The best shape of cluster for the t–J model on the honeycomb lattice with second-neighbour bonds at n = 2/3

Spin-½ electrons move on an infinite two-dimensional lattice with sites A and B in each cell, and the operators c are projected so that no site is doubly occupied. Each cell's bonds, with the far end's cell offset in brackets, are of two types:
  α (first neighbours): A–B, B–A(1,0), B–A(0,1), with t = 1, J = 0.4
  β (second neighbours): A–A(1,0), B–B(1,0), A–A(0,1), B–B(0,1), A–A(1,−1), B–B(1,−1), with t = −0.3, J = 0.04
Each site has nine bonds.

  H = Σ_bonds [−t T_ij + J(S_i·S_j − (1/4) n_i n_j)],

with T_ij = Σ_σ (c†_iσ c_jσ + h.c.), n_i = n_i↑ + n_i↓ and S_i the spin at i. There are n = 2/3 electrons per site, or 4/3 per cell, and e is the ground-state energy per site.

Which of these clusters of eight sites gives the highest lower bound on e? Sites are named by position, so B10 is site B of cell (1,0).
  (a) A02 B02 A12 B12 A20 B20 B21 A22
  (b) A00 B00 A01 B01 A10 B11 A20 A21
  (c) A02 B02 A03 A10 B10 A11 B11 A21
  (d) A01 B01 B02 B10 B11 B12 B20 B21
  (e) A01 B01 A02 B02 B10 B11 A12 A22
  (f) A01 B01 A02 A10 B10 A11 A12 A21
  (g) A00 B00 A01 B01 A02 A10 B10 A11
  (h) A00 B00 A01 B01 A10 B10 A11 B11
  (i) A01 B01 A02 B02 B10 A11 B11 A12

Bounds are rounded outwards (lower ones down, upper ones up). Gaps come from the printed numbers.

Averaging a ground state over the lattice's symmetries keeps its energy and gives equivalent terms equal means. All sites are equivalent. So if a cluster operator h has the same total coefficient, for each type of term, as one cell of H − μ Σ n_i, then 2e − (4/3)μ = ⟨h⟩, which is at least the lowest level λ of h over all sectors of particle number and Sᶻ. Each bound has its own best μ, and a cluster's means refer to a mixture of the lowest states of h with the right density. A cell has three α bonds and six β bonds, so with the sites numbered as listed, equal weights are:
cluster | bonds | shape | weight of a bond (α, β) | of a site
(a) | α 12 23 34 48 56 78, β 13 24 38 47 67 | four triangles, two dangling sites | 1/2, 6/5 | 1/4
(b) | α 12 23 25 34 68, β 13 15 24 35 46 57 78 | five triangles, two 6-rings | 3/5, 6/7 | 1/4
(c) | α 12 23 45 56 67 78, β 13 16 27 46 57 68 | four triangles, 4-ring | 1/2, 1 | 1/4
(d) | α 12, β 23 24 25 35 36 45 47 56 57 58 68 78 | six triangles, one dangling site | 3, 1/2 | 1/4
(e) | α 12 23 34 47 67, β 13 24 25 26 37 46 56 78 | six triangles, one dangling site | 3/5, 3/4 | 1/4
(f) | α 12 23 26 45 56, β 13 14 16 25 36 37 46 67 68 78 | nine triangles | 3/5, 3/5 | 1/4
(g) | α 12 23 26 34 45 48 67 78, β 13 16 24 27 35 36 38 47 58 68 | 14 triangles | 3/8, 3/5 | 1/4
(h) | α 12 23 25 34 47 56 67 78, β 13 15 24 26 35 37 46 48 57 68 | 14 triangles | 3/8, 3/5 | 1/4
(i) | α 12 23 26 34 48 56 67 78, β 13 16 24 25 27 36 38 47 57 68 | 14 triangles | 3/8, 3/5 | 1/4

Upper bounds come from trial states. Uncorrelated sites, filled at random, have energy −0.08. A Fermi sea with one fixed spin direction on each site (a net spin of 0.33 per site) gives e ≤ −0.7684. Separate strips holding 13/18 of the bonds, in matrix-product states of bond dimension 50, give e ≤ −0.7378. A gap is the distance from a lower bound to −0.7684, relative to the energy −0.08 + 0.7684 = 0.6884 gained over the uncorrelated sites.

Each bound is at its best μ. N lists the particle numbers in one optimal mixture, with uncertified probabilities.
cluster | equal weights | optimized weights | gap | N | seconds
(a) | −1.2519 | −1.1572 | 56% | 4 (0.01), 5 (0.64), 6 (0.35) | 14
(b) | −1.2244 | −1.0348 | 39% | 3 (0.036), 4 (0.053), 5 (0.587), 6 (0.189), 7 (0.135) | 32
(c) | −1.2391 | −1.1251 | 52% | 5 (0.67), 6 (0.33) | 5
(d) | −1.8059 | −1.4971 | 106% | 4 (0.01), 5 (0.64), 6 (0.35) | 3
(e) | −1.1812 | −1.1065 | 49% | 5 (0.67), 6 (0.33) | 6
(f) | −1.1677 | −1.0128 | 36% | 4 (0.04), 5 (0.59), 6 (0.37) | 11
(g) | −1.0137 | −0.9643 | 28% | 5 (0.67), 6 (0.33) | 2
(h) | −1.0011 | −0.9585 | 28% | 4 (0.13), 5 (0.41), 6 (0.46) | 0.9
(i) | −1.0060 | −0.9397 | 25% | 4 (0.01), 5 (0.64), 6 (0.35) | 3

Cluster (i) is best after optimization, while with equal weights (h) is best. Reweighting helps (d) most, by 0.3088.

The weights of (d), at μ = 1.56, round to
  h = −3 T_12 + 0.62(T_23 + T_24)/2 + 0.46 T_25 + 0.3(T_35 + T_45)/2 + 0.12(T_36 + T_47)/2 + 0.19(T_56 + T_57)/2 + 0.06 T_58 + 0.05(T_68 + T_78)/2 + 1.2 S_1·S_2 − 0.22(S_2·S_3 + S_2·S_4)/2 − 0.03 S_2·S_5 + 0.29(S_3·S_5 + S_4·S_5)/2 + 0.03(S_3·S_6 + S_4·S_7)/2 + 0.1(S_5·S_6 + S_5·S_7)/2 + 0.03 S_5·S_8 + 0.04(S_6·S_8 + S_7·S_8)/2 − 0.3 n_1 n_2 − 0.07(n_2 n_3 + n_2 n_4)/2 + 0.04 n_2 n_5 − 0.06(n_3 n_6 + n_4 n_7)/2 + 0.07(n_5 n_6 + n_5 n_7)/2 + 0.04 n_5 n_8 − 0.08(n_6 n_8 + n_7 n_8)/2 − 1.32 n_1 − 1.77 n_2 + 0.05(n_3 + n_4)/2 − 0.13 n_5 + 0.03(n_6 + n_7)/2 + 0.02 n_8.
With 0, 1, 2, … electrons the lowest levels are about 0.00, −4.60, −4.90, −5.055, −5.072, −5.075, −5.077, −5.02, −4.55. The proved minimum gives e ≥ [−5.0769 + 1.56 × 4/3]/2 ≥ −1.4985. A separate certificate, not shown, has less rounded coefficients, and its own minimum over all particle numbers gives −1.4971.

The weights of (h), at μ = 0.08, round to
  h = −0.7(T_12 + T_78)/2 − 1.73(T_23 + T_25 + T_47 + T_67)/4 − 0.57(T_34 + T_56)/2 + 0.75(T_13 + T_15 + T_48 + T_68)/4 + 0.53(T_24 + T_26 + T_37 + T_57)/4 + 0.52(T_35 + T_46)/2 + 0.38(S_1·S_2 + S_7·S_8)/2 + 0.88(S_2·S_3 + S_2·S_5 + S_4·S_7 + S_6·S_7)/4 − 0.06(S_3·S_4 + S_5·S_6)/2 + 0.39(S_1·S_3 + S_1·S_5 + S_4·S_8 + S_6·S_8)/4 − 0.09(S_2·S_4 + S_2·S_6 + S_3·S_7 + S_5·S_7)/4 − 0.06(S_3·S_5 + S_4·S_6)/2 − 0.15(n_1 n_2 + n_7 n_8)/2 − 0.55(n_2 n_3 + n_2 n_5 + n_4 n_7 + n_6 n_7)/4 + 0.4(n_3 n_4 + n_5 n_6)/2 − 0.24(n_1 n_3 + n_1 n_5 + n_4 n_8 + n_6 n_8)/4 + 0.43(n_2 n_4 + n_2 n_6 + n_3 n_7 + n_5 n_7)/4 − 0.25(n_3 n_5 + n_4 n_6)/2 + 0.35(n_1 + n_8)/2 − 0.11(n_2 + n_7)/2 − 0.4(n_3 + n_4 + n_5 + n_6)/4.
The levels are about 0.00, −0.66, −1.31, −1.79, −2.021, −2.023, −2.026, −1.70, −1.08. The proved minimum gives e ≥ [−2.0257 + 0.08 × 4/3]/2 ≥ −0.9596. A separate certificate with less rounded coefficients gives −0.9585.

For (i), at μ = 0.31, h is the sum over rows of the coefficient times the average of the operators.
operators | equal share | mean at equal shares (uncertified) | optimized coefficient, rounded
T_ij on α bonds, total −3:
  T_12, T_56 | 1/4 | 0.55 | −0.93
  T_23, T_67 | 1/4 | 0.48 | −0.97
  T_26 | 1/8 | 0.43 | −0.9
  T_34, T_78 | 1/4 | 0.54 | −0.15
  T_48 | 1/8 | 0.63 | −0.05
T_ij on β bonds, total 1.8:
  T_13, T_57 | 1/5 | −0.39 | 0.16
  T_16, T_25 | 1/5 | −0.22 | 0.58
  T_24, T_68 | 1/5 | −0.13 | 0.24
  T_27, T_36 | 1/5 | −0.06 | 0.7
  T_38, T_47 | 1/5 | −0.23 | 0.12
S_i·S_j on α bonds, total 1.2:
  S_1·S_2, S_5·S_6 | 1/4 | 0.03 | 0.17
  S_2·S_3, S_6·S_7 | 1/4 | 0.05 | 0.31
  S_2·S_6 | 1/8 | 0.07 | 0.67
  S_3·S_4, S_7·S_8 | 1/4 | 0.04 | 0.05
  S_4·S_8 | 1/8 | 0.04 | 0
n_i n_j on α bonds, total −0.3:
  n_1 n_2, n_5 n_6 | 1/4 | 0.40 | 0.07
  n_2 n_3, n_6 n_7 | 1/4 | 0.37 | 0.14
  n_2 n_6 | 1/8 | 0.38 | −0.48
  n_3 n_4, n_7 n_8 | 1/4 | 0.33 | 0
  n_4 n_8 | 1/8 | 0.29 | −0.03
S_i·S_j on β bonds, total 0.24:
  S_1·S_3, S_5·S_7 | 1/5 | 0.09 | 0.07
  S_1·S_6, S_2·S_5 | 1/5 | 0.06 | 0.1
  S_2·S_4, S_6·S_8 | 1/5 | 0.02 | −0.02
  S_2·S_7, S_3·S_6 | 1/5 | 0.05 | 0.18
  S_3·S_8, S_4·S_7 | 1/5 | 0.03 | −0.09
n_i n_j on β bonds, total −0.06:
  n_1 n_3, n_5 n_7 | 1/5 | 0.44 | −0.36
  n_1 n_6, n_2 n_5 | 1/5 | 0.47 | 0.14
  n_2 n_4, n_6 n_8 | 1/5 | 0.40 | 0.34
  n_2 n_7, n_3 n_6 | 1/5 | 0.42 | −0.03
  n_3 n_8, n_4 n_7 | 1/5 | 0.39 | −0.15
n_i, total −0.62:
  n_1, n_5 | 1/4 | 0.74 | −0.04
  n_2, n_6 | 1/4 | 0.65 | −0.51
  n_3, n_7 | 1/4 | 0.66 | 0.09
  n_4, n_8 | 1/4 | 0.62 | −0.16
The levels are about 0.00, −1.21, −2.19, −2.24, −2.294, −2.294, −2.295, −2.252, −1.56. The proved minimum gives e ≥ [−2.2950 + 0.31 × 4/3]/2 ≥ −0.9409. A separate certificate with less rounded coefficients gives −0.9397. Equal weights let ⟨T_27⟩ exceed ⟨T_13⟩ by 0.33, and the optimum brings both to about −0.19.

The gap 0.1713 of (i) splits among the terms of H by the difference of their uncertified means:
term | coefficient per site | mean in the bound | in the best trial state | part of the gap
T_ij on α bonds | −1.5 | 0.4724 | 0.4358 | 0.055
T_ij on β bonds | 0.9 | −0.1932 | −0.1276 | 0.059
S_i·S_j on α bonds | 0.6 | 0.0187 | 0.0992 | 0.048
n_i n_j on α bonds | −0.15 | 0.3836 | 0.3970 | −0.002
S_i·S_j on β bonds | 0.12 | 0.0168 | 0.1101 | 0.011
n_i n_j on β bonds | −0.03 | 0.4296 | 0.4404 | −0.0003

Two shapes can share H, each adding its own λ. Pairing (i) with (a), (b), (c), (d), (e), (f), (g) or (h) gains nothing at this precision.

Result: −0.9397 ≤ e ≤ −0.7684, a gap of 25%. The lower bound comes from the separate certificate for cluster (i).

With J set to zero, the optimized bounds become (a) −1.1570, (b) −1.0298, (c) −1.1150, (d) −1.3116, (e) −1.0623, (f) −0.9973, (g) −0.9305, (h) −0.9246 and (i) −0.9085, so the lead is unchanged.